Sturmian bounds for H₈⁷⁺ as a piece of the square lattice

Nuclei 1–8, each of charge 1, are fixed in the xy plane at (0,0), (0,1), (1,0), (2,0), (2,1), (3,1), (4,0) and (4,1), in units of 1.5. An electron in ℝ³, at distances r₁, …, r₈ from them, has H = −½Δ − 1/r₁ − … − 1/r₈ in atomic units. We enclose its ground energy E.

Bounds are rounded outwards (lower ones down, upper ones up), and the ratios Mv/v up for E's lower bound and down for its upper one. Gaps and percentages of −E come from the printed bounds.

The point group C₂h makes the sites within {1,8}, {2,7}, {3,6} and {4,5} equivalent. The table gives the distances Rᵢⱼ, the potential of the other charges Zⱼ, and ⟨H⟩ (rounded up) in each nucleus's own 1s orbital. Distances, overlaps and matrices are shown rounded, but used unrounded.
site | to 1 | to 2 | to 3 | to 4 | to 5 | to 6 | to 7 | to 8 | Σ Zⱼ/Rᵢⱼ | 1s energy
1 | 0 | 1.5 | 1.5 | 3 | 3.35 | 4.74 | 6 | 6.18 | 2.50 | −2.83
2 | 1.5 | 0 | 2.12 | 3.35 | 3 | 4.5 | 6.18 | 6 | 2.32 | −2.71
3 | 1.5 | 2.12 | 0 | 1.5 | 2.12 | 3.35 | 4.5 | 4.74 | 3.01 | −3.29
4 | 3 | 3.35 | 1.5 | 0 | 1.5 | 2.12 | 3 | 3.35 | 3.07 | −3.37
Site 4 gives E ≤ −3.37, and merging all 8 units of charge gives E ≥ −32.

In the inner product of −½Δ + k²/2, k/rᵢ = Σₙ Pᵢₙ/n, where Pᵢₙ projects on the n² Sturmians of shell n about site i (hydrogen orbitals, all with exponent k). So H ≥ −k²/2 exactly when K = Σ ZᵢPᵢₙ/n is at most k (Birman–Schwinger). Past shell N, replacing 1/n by 1/(N+1) raises K and gives a lower bound on E, while replacing it by 0 gives an upper bound. As Σₙ Pᵢₙ = 1, either leaves a finite matrix.

For N = 1, K ≤ 4 + ½Σ ZᵢPᵢ₁, and that sum's nonzero eigenvalues are those of Mᵢⱼ = S(Rᵢⱼ)Zⱼ, with the overlap S(R) = (1+kR)e^(−kR). For a positive v, the top one lies between the least and greatest (Mv)ᵢ/vᵢ (Collatz–Wielandt). At k = 4.6, S(1.5) = 0.0080, S(2.12) = 0.00062 and the rest are under 0.0005. With v = 1 the greatest ratio is 1.018. So K ≤ 4 + 1.018/2 ≤ 4.6, and E ≥ −10.58.
For the upper bound, K ≥ Σ ZᵢPᵢ₁. At k = 1.7, S(1.5) = 0.277, S(2.12) = 0.125, S(3) = 0.037, S(3.35) = 0.022, S(4.5) = 0.0041, S(4.74) = 0.0029 and the rest are under 0.0005. Here are M, with its columns summed over equivalent sites, and a v:
M | 1,8 | 2,7 | 3,6 | 4,5 | v | Mv/v
1 | 1.000 | 0.278 | 0.280 | 0.060 | 8 | 1.725
2 | 0.278 | 1.000 | 0.129 | 0.060 | 6 | 1.757
3 | 0.280 | 0.129 | 1.022 | 0.402 | 12 | 1.709
4 | 0.060 | 0.060 | 0.402 | 1.277 | 13 | 1.712
So K reaches 1.709 ≥ 1.7, and E ≤ −1.445.

More shells, with k tuned, give these bounds in interval arithmetic. Only functions invariant under C₂h are needed, as the ground state is positive.
N | functions | tail 8/(N+1) | lower | upper | gap/(−E) | time
1 | 4 | 4 | −10.2 | −1.4 | 233% | 30 ms
2 | 16 | 8/3 | −5.80 | −2.13 | 97% | 30 ms
3 | 40 | 2 | −4.49 | −2.68 | 48% | 20 ms
4 | 80 | 8/5 | −4.06 | −3.08 | 26% | 40 ms
6 | 224 | 8/7 | −3.83 | −3.60 | 6.1% | 80 ms
8 | 480 | 8/9 | −3.796 | −3.743 | 1.4% | 0.3 s
12 | 1456 | 8/13 | −3.785 | −3.773 | 0.32% | 2.4 s
13 | 1820 | 4/7 | −3.7841 | −3.7749 | 0.24% | 3.9 s
From N = 8 to 13 the gap falls like N^−3.6. The upper bound passes site 4's −3.37 by N = 6. An uncertified Ritz calculation in 380 Gaussians gives −3.7808.

A cut only misprices the weight beyond it. Here, uncertified, are the N = 13 trial state's weights ⟨Pᵢₙ⟩ in percent, the Gaussians' ⟨1/rᵢ⟩ = −∂E/∂Zᵢ, and the same derivative of the N = 2 lower bound.
site | n=1 | 2 | 3 | 4 | 5 | 6 | 7 | n>7 | ⟨1/rᵢ⟩ | at N=2
1 | 1.2 | 3.9 | 9.8 | 17.0 | 21.7 | 20.7 | 13.3 | 12.4 | 0.359 | 1.19
2 | 0.5 | 2.3 | 7.7 | 17.3 | 25.2 | 23.0 | 13.0 | 11.0 | 0.339 | 1.09
3 | 12.8 | 20.1 | 25.8 | 21.8 | 11.0 | 4.2 | 1.9 | 2.4 | 0.670 | 1.42
4 | 26.5 | 34.3 | 24.8 | 9.9 | 2.6 | 0.9 | 0.3 | 0.7 | 0.915 | 1.55
So ⟨−½Δ⟩ ≈ −3.781 + 2×0.359 + 2×0.339 + 2×0.670 + 2×0.915 ≈ 0.79. Cutting only some sites from 8 shells to 2 drops the lower bound from −3.796 to −4.327 for {2,7} (14% of −E), −4.307 for {1,8} (14%), −3.996 for {3,6} (5.3%) and −3.900 for {4,5} (2.8%).

Taking one nucleus away, with the others fixed, releases its repulsion less the rise in E:
removed | N | new E | repulsion lost | net energy released
1 | 8 | [−3.477, −3.439] | [2.5039, 2.5040] | [2.158, 2.207]
2 | 8 | [−3.480, −3.439] | [2.3201, 2.3202] | [1.975, 2.026]
3 | 8 | [−3.311, −3.248] | [3.0073, 3.0074] | [2.471, 2.544]
4 | 8 | [−3.107, −3.027] | [3.0676, 3.0677] | [2.310, 2.400]
Losing nucleus 3 provably releases most among these.